Weighted clusters for the spin-1 Heisenberg model on the kagome lattice with fully connected hexagons, J = (1, 0.3, 0.4)

Spins 1 sit on the infinite kagome lattice with fully connected hexagons. Its 2D cell has three sites (A1 to A3), and A2(0,−1) is A2 shifted by (0,−1) cells. Each cell's 15 bonds form three symmetry classes:
class 1, J₁ = 1: A1–A2, A1–A2(0,−1), A1–A3, A1–A3(1,−1), A2–A3, A2–A3(1,0) (making a connected net)
class 2, J₂ = 0.3: A1–A2(−1,0), A1–A2(1,−1), A1–A3(1,0), A1–A3(0,−1), A2–A3(0,1), A2–A3(1,−1) (second neighbours, making separate nets)
class 3, J₃ = 0.4: A1–A1(1,0), A2–A2(1,−1), A3–A3(0,1) (diameters of the hexagons, making chains)
H = Σ J Sᵢ·Sⱼ counts each bond once, with ħ = 1. Bound the ground-state energy per site, e.

Bounds are rounded outwards (lower ones down, upper ones up). Unless stated otherwise, gaps and percentages come from the printed numbers.

Let c₁, c₂, c₃ be the means of ⟨S·S⟩ over each class. Then e = 2c₁ + 0.6 c₂ + 0.4 c₃. Adding angular momenta shows 2c₃ ≥ −3 on a two-arm star (A1, A1(1,0), A1(−1,0)), 3c₁ ≥ −3 on a triangle (A1, A2, A3) and 6c₁ + 6c₂ + 3c₃ ≥ −6 on a 6-site simplex (A1, A3, A1(−1,0), A2(−1,0), A2(0,−1), A3(0,−1)). Multiplying by 0.05, 7/15 and 0.1 and summing gives e ≥ −2.1500.

Any state bounds e from above. These repeat a unit along the given cell vectors, perhaps with commuting or disjoint gates on top, so that interval arithmetic can evaluate them on the infinite lattice.
optimized unit | repeated by | e ≤
twelve unentangled spins | (2,0) (0,2) | −1.1 + 10⁻⁶
twelve spins with 60 commuting gates exp(−iθSᶻSᶻ), one a bond, in local axes | (2,0) (0,2) | −1.3289
two 10-site and one 4-site cluster | (2,0) (2,−4) | −1.2984
two 10-site and one 4-site cluster joined by six 3-site and one 2-site gate | (2,0) (2,−4) | −1.3714

For Anderson's cluster bound, spread one cell's total couplings, 6 for c₁, 1.8 for c₂ and 1.2 for c₃, over the matching terms in a cluster, to make an operator W. Averaged over its symmetry copies, ⟨W⟩ = 3e in the ground state, so e ≥ λ/3 for its lowest eigenvalue λ. The weights can be tuned, and other terms added with weights that cancel over equivalent places, since neither changes that average. These are six of 49 clusters tried with tuned weights, each the best trade-off of bound and simplicity in its size range, except III, picked as a weaker contrast:
I, a triangle with one of its 17 neighbours: A1, A2, A1(1,0), A3
II, a triangle with two of its 17 neighbours: A1, A2, A1(1,0), A3(1,0), A3
III, a 6-site simplex: A1, A3, A1(−1,0), A2(−1,0), A2(0,−1), A3(0,−1)
IV, a 5-site simplex with two of its 22 neighbours: A1, A3, A1(−1,0), A2(−1,0), A3(0,−1), A3(−1,0), A1(−1,1)
V, a 5-site simplex with three of its 22 neighbours: A1, A3, A1(−1,0), A2(−1,0), A3(0,−1), A2(0,−1), A3(−1,0), A1(−1,1)
VI, a 5-site simplex with five of its 22 neighbours: A1, A3, A1(−1,0), A2(−1,0), A3(0,−1), A2(0,−1), A3(−1,0), A1(−1,1), A2, A2(−1,−1)

The table has certified lower bounds on e, with the number of free weights in brackets. The gap is from a row's best bound to the best trial state's energy, relative to that energy's magnitude, 1.3714.
cluster | sites | bonds by class | equal weights | tuned weights | added pair terms | added four-site terms | gap | seconds
I | 4 | 3+1+1 | −2.8504 | −2.4950 (2) | −2.3892 (4) | none free | 74% | <0.1
II | 5 | 5+2+1 | −2.3228 | −2.0350 (5) | −1.9756 (10) | none free | 44% | 0.2
III | 6 | 6+6+3 | −2.7014 | none free | none free | none free | 97% | <0.1
IV | 7 | 8+5+2 | −2.0331 | −1.7507 (6) | −1.7284 (14) | −1.7125 (24) | 25% | 0.8
V | 8 | 10+7+3 | −1.9891 | −1.6533 (9) | −1.6167 (22) | −1.5915 (72) | 16% | 5
VI | 10 | 14+9+3 | −1.8062 | −1.5874 (12) | −1.5763 (36) | not run | 15% | 39
On VI, tuned weights close 50% of the gap from −1.8062 and added pair terms 2.6%. The 5 sites of II beat the 6 of III by 0.7258.

Number the sites of VI from 1 to 10. Each row's terms share its weight evenly.
for | terms | equal weight | mean in a ground state of that W | tuned weight
c₁ | 1–2, 3–5 | 6/7 | 0.148 | 1.023
c₁ | 1–6, 5–6 | 6/7 | −1.222 | 0.523
c₁ | 1–9, 5–10 | 6/7 | −1.157 | 0.351
c₁ | 2–4, 3–4 | 6/7 | −0.365 | 1.63
c₁ | 2–8, 3–7 | 6/7 | −0.998 | 0.93
c₁ | 2–9, 3–10 | 6/7 | −1.104 | 0.583
c₁ | 4–7, 4–8 | 6/7 | −0.839 | 0.96
c₂ | 1–4, 4–5 | 0.4 | 0.114 | 0.671
c₂ | 1–5 | 0.2 | 0.329 | 0.258
c₂ | 2–3 | 0.2 | −0.581 | 0.343
c₂ | 2–6, 3–6 | 0.4 | 0.327 | 0.593
c₂ | 7–8 | 0.2 | −0.535 | −0.026
c₂ | 7–10, 8–9 | 0.4 | 0.235 | −0.039
c₃ | 1–3, 2–5 | 0.8 | −0.744 | 0.815
c₃ | 4–6 | 0.4 | −0.474 | 0.385
Equal weights let c₁ be −1.222 on 1–6 but 0.148 on the equivalent 1–2. Tuning gives these two terms the weights 0.26 and 0.51, and both means become −0.696 in a mixture of the tuned W's lowest states. For total Sᶻ = 0, 1, 2, 3, 4, W's lowest levels are −4.7626, −4.7620, −4.7620, −4.7495, −4.7030, and no other sector goes below the least of them. With these rounded weights, interval Cholesky factorization proves W ≥ −4.7626, so e ≥ −1.5876. The table's −1.5874 comes from a separate certificate, with the weights tuned to seven decimals.

That optimum still tells apart operators that the lattice makes equivalent. Added terms equalize the sets (a), (b) and (c) in turn, each the best of up to four tried, using 14 of the 24 further free weights.
set | added terms | mean just before its turn | weight
(a) | S·S on 1–7, 5–8 | 0.395 | −0.069
(a) | S·S on 1–10, 5–9 | 0.529 | 0.114
(a) | S·S on 2–10, 3–9 | 0.378 | −0.098
(a) | S·S on 6–7, 6–8 | 0.483 | 0.053
(b) | (S·S)² on 1–4, 4–5 | 1.106 | −0.054
(b) | (S·S)² on 1–5 | 1.020 | −0.024
(b) | (S·S)² on 2–3 | 1.104 | 0.038
(b) | (S·S)² on 2–6, 3–6 | 1.075 | −0.11
(b) | (S·S)² on 7–8 | 1.172 | 0.042
(b) | (S·S)² on 7–10, 8–9 | 1.166 | 0.108
(c) | (S·S)² on 1–2, 3–5 | 1.542 | −0.027
(c) | (S·S)² on 1–6, 5–6 | 1.705 | 0.033
(c) | (S·S)² on 1–9, 5–10 | 1.478 | −0.087
(c) | (S·S)² on 2–4, 3–4 | 1.613 | 0.015
(c) | (S·S)² on 2–8, 3–7 | 1.584 | −0.013
(c) | (S·S)² on 2–9, 3–10 | 1.609 | 0.074
(c) | (S·S)² on 4–7, 4–8 | 1.594 | 0.005
The 15 earlier weights are now 1.012, 0.558, 0.26, 1.592, 0.872, 0.709, 0.997, 0.573, 0.348, 0.235, 0.616, 0.008, 0.02, 0.777, 0.423. With this rounding, W ≥ −4.7310, so e ≥ −1.5770, a gain of 0.0106. With unrounded weights, the three steps bring 46%, 29% and 25% of the gain. The table's −1.5763 comes from a separate certificate, with all 36 free weights tuned to seven decimals.

The best lower bound is the table's entry for VI with added pair terms, whose certificate isn't printed. So −1.5763 ≤ e ≤ −1.3714, which is 0.2714 to 0.4763 below the unentangled state's −1.1.
uncertified mean | optimum of cluster VI | best trial state | difference × coefficient in e
c₁ | −0.6813 | −0.6505 | 0.0616
c₂ | 0.4311 | 0.3868 | −0.0266
c₃ | −1.1809 | −0.7562 | 0.1699
The last column adds up to 0.2049, which is cluster VI's gap.

Retuning cluster V, without added terms, at other values of J₃ gives these bounds, beside its uncertified means:
J₃ | e ≥ | c₁ | c₂ | c₃
−0.2 | −1.9608 | −0.70 | −0.60 | 0.96
0 | −1.7711 | −0.72 | −0.56 | 0.93
0.2 | −1.5980 | −0.74 | −0.44 | 0.74
0.6 | −1.9096 | −0.68 | 0.52 | −1.44
0.8 | −2.2143 | −0.62 | 0.51 | −1.59
1.2 | −2.8852 | −0.54 | 0.47 | −1.74
Used as a trial state at another J₃, the original ground state has energy e + (c₃)(J₃ − 0.4), which can't be below that row's bound. Since e ≤ −1.3714, J₃ = 1.2 gives c₃ ≥ (−2.8852 + 1.3714)/0.8 ≥ −1.893 and J₃ = −0.2 gives c₃ ≤ (−1.9608 + 1.3714)/(−0.6) ≤ 0.983.